A moment bootstrap for the extended Hubbard model on the honeycomb lattice at n = 2/3

Spin-½ electrons move on an infinite two-dimensional lattice with sites A and B in each cell. Each cell's bonds, with the far end's cell offset in brackets, are A–B, B–A(1,0), B–A(0,1). Each site has three bonds.

  H = Σ_bonds [−t T_ij + V n_i n_j] + Σ_sites U d_i,

with T_ij = Σ_σ (c†_iσ c_jσ + h.c.), n_i = n_i↑ + n_i↓ and d_i = n_i↑ n_i↓. Here t = 1, V = 3 and U = 8. There are n = 2/3 electrons per site, or 4/3 per cell, and e is the ground-state energy per site. Which families of operators raise the lower bound on e most?

Bounds on e are rounded outwards (lower ones down, upper ones up). Gaps and percentages come from the rounded bounds.

For any operators O_a, the matrix ⟨O_a† O_b⟩ is positive semidefinite. The expectation values (moments) of a ground state averaged over the symmetries of H obey this. So the least energy of all symmetric moments that do, and that have the given density, is a lower bound, which a sum of squares certifies. Sites are named by position, so B10 is site B of cell (1,0). The equation of motion
  [c↑(A11), H] = −[c↑(B01) + c↑(B10) + c↑(B11)] + 8 n↓(A11) c↑(A11) + 3 [n(B01) + n(B10) + n(B11)] c↑(A11)
suggests which O to try.

Positive density matrices on single bonds, kept throughout, give e ≥ −0.5868. At that optimum the amplitudes g = ⟨c†_i↑ c_j↑⟩ around a site have Σg² = 3 × 0.3328² ≈ 0.332, above Pauli's limit ⟨n↑⟩(1 − ⟨n↑⟩) = 0.333 × 0.667 ≈ 0.222. Operators are taken from windows: those of radius 0 to 3, counted in bonds, around the sites A00 B00 A01 hold 3, 8, 17 and 28 sites. Taking as O every c_i and c†_i in the largest window gives 0.0001. That optimum has Σg² = 3 × 0.223² ≈ 0.149. The site is empty, spin up, spin down or doubly occupied with probabilities 0.495, 0.1715, 0.1715 and 0.162, for which Cauchy–Schwarz allows 0.1715(√0.495 + √0.162)² ≈ 0.210. Adding b_iσ = (2n_i,−σ − 1)c_iσ gives 0.0416. With windows of radius 0, 1, 2 and 3 this bound is −0.5584, −0.0594, 0.0169 and 0.0416.

Upper bounds come from trial states. Uncorrelated sites, filled at random so as to minimize just the on-site terms, have energy 2. A Hartree–Fock state in a tripled cell (local spins up to 0.44, a net spin of 0.17 per site, densities that differ by up to 1.17 on equivalent sites) gives e ≤ 0.8043. Separate strips holding 11/12 of the bonds, in matrix-product states of bond dimension 120, give e ≤ 0.7896. A gap is the distance from a lower bound to 0.7896, relative to the energy 2 − 0.7896 = 1.2104 gained over the uncorrelated sites.

Each round now tries every remaining family and keeps the best. One-site operators fill the window of radius 3, and the others that of radius 2, which has 19 bonds. Here a pair i, j is a bond; a triple i, j, k is any three connected sites; l is two bonds from i; ñ_i = n_i − 1; S is the spin. Adjoints and all spin components are included. The 4-site ρ is the density matrix of the sites A00 B00 A01 A10. A ground state also has ⟨[H, O]⟩ = 0, which is tried for number-conserving O of low degree whose equation needs no new moments. Trials above a size limit were skipped. Each entry is the rise of the rounded lower bound, in percent of the distance 0.7480 from 0.0416 to the upper bound, and 0 stands for anything under 0.05.
family | new moments at first | round 1 | round 2 | round 3 | round 4 | round 5 | round 6
{n_i, n_i², S_i, c†_i c_j} | 184 | 22.1 | 0.2 | 0.9 | 1.4 | 0.7 | kept
{c_i c_i, c_i c_j} | 64 | 1.4 | 0 | 0 | 0 | 0 | not tried
ñ_i c_j | 121 | 34.1 | 5.6 | kept | kept | kept | kept
S_i c_j | 162 | 0.5 | 1.1 | 2.4 | kept | kept | kept
c†_i c_j c_j | 121 | 1.4 | 0.2 | 0.5 | 1.1 | not tried | not tried
S_i S_j | 41 | 0 | 0 | 0 | 0 | 0 | not tried
S_i b_j | 162 | 1.5 | 1.4 | 1.3 | 1.1 | not tried | not tried
ñ_i b_j | 121 | 24.0 | 2.5 | 0.8 | 1.5 | not tried | not tried
ñ_i ñ_j c_k | 532 | 0 | 3.2 | 1.1 | 2.1 | kept | kept
S_i c_l | 394 | 0 | 0.9 | 0.6 | 0.6 | not tried | not tried
4-site ρ | 195 | 47.4 | kept | kept | kept | kept | kept
⟨[H, O]⟩ = 0 | 0 | no equations | 0.3 | 0.2 | 0.2 | 0.1 | 0.3
Once 4-site ρ is in, the gain from ñ_i ñ_j c_k grows from 0% to 3.2%. Once ñ_i c_j is in, the gain from S_i c_j grows from 1.1% to 2.4%. Most of what ñ_i c_j offered in round 1 is also supplied by 4-site ρ. Most of what {n_i, n_i², S_i, c†_i c_j} offered in round 1 is also supplied by 4-site ρ.

In the ladder each row adds to those above it. The last columns are some uncertified means at one optimum. Sums and limits use their unrounded values.
added | moments | largest matrix | seconds for this solve alone | lower bound | gap | d_i | T_ij | n_i n_j | S_i·S_j | Σg² | its Cauchy–Schwarz limit
bonds only | 10 | 4 | <0.1 | −0.5868 | 114% | 0.090 | 1.331 | 0.153 | −0.115 | 0.332 | 0.220
c_i | 27 | 28 | <0.1 | 0.0001 | 65% | 0.162 | 0.892 | 0.010 | −0.007 | 0.149 | 0.210
b_i | 65 | 56 | <0.1 | 0.0416 | 62% | 0.124 | 0.890 | 0.085 | −0.064 | 0.148 | 0.221
4-site ρ | 260 | 56 | 0.4 | 0.3958 | 33% | 0.067 | 0.793 | 0.234 | −0.097 | 0.118 | 0.212
ñ_i c_j | 373 | 94 | 0.7 | 0.4375 | 29% | 0.063 | 0.767 | 0.241 | −0.071 | 0.110 | 0.209
S_i c_j | 591 | 132 | 2 | 0.4555 | 28% | 0.067 | 0.747 | 0.232 | −0.084 | 0.105 | 0.212
ñ_i ñ_j c_k | 1382 | 219 | 11 | 0.4713 | 26% | 0.062 | 0.735 | 0.239 | −0.081 | 0.101 | 0.209
{n_i, n_i², S_i, c†_i c_j} | 1552 | 219 | 14 | 0.4767 | 26% | 0.058 | 0.732 | 0.247 | −0.090 | 0.101 | 0.207
⟨[H, O]⟩ = 0 | 1552 | 219 | 12 | 0.4786 | 26% | 0.062 | 0.733 | 0.240 | −0.088 | 0.101 | 0.209

From the bound 0.4786 after round 6, leaving out c_i costs 0.1070; 4-site ρ costs 0.0711; ñ_i c_j costs 0.0363; b_i costs 0.0324; S_i c_j costs 0.0210; ñ_i ñ_j c_k costs 0.0093; {n_i, n_i², S_i, c†_i c_j} costs 0.0068; ⟨[H, O]⟩ = 0 costs 0.0019.

The gap 0.3110 of the best bound splits among the terms of H by the difference of their uncertified means:
term | coefficient per site | mean in the bound | in the best trial state | part of the gap
d_i | 8 | 0.06230 | 0.05972 | −0.0206
T_ij | −1.5 | 0.73303 | 0.59075 | 0.2134
n_i n_j | 4.5 | 0.23994 | 0.26620 | 0.1182

Result: 0.4786 ≤ e ≤ 0.7896, a gap of 26%. The best mean-field energy found, 0.8043, is too high by 0.0147 to 0.3257.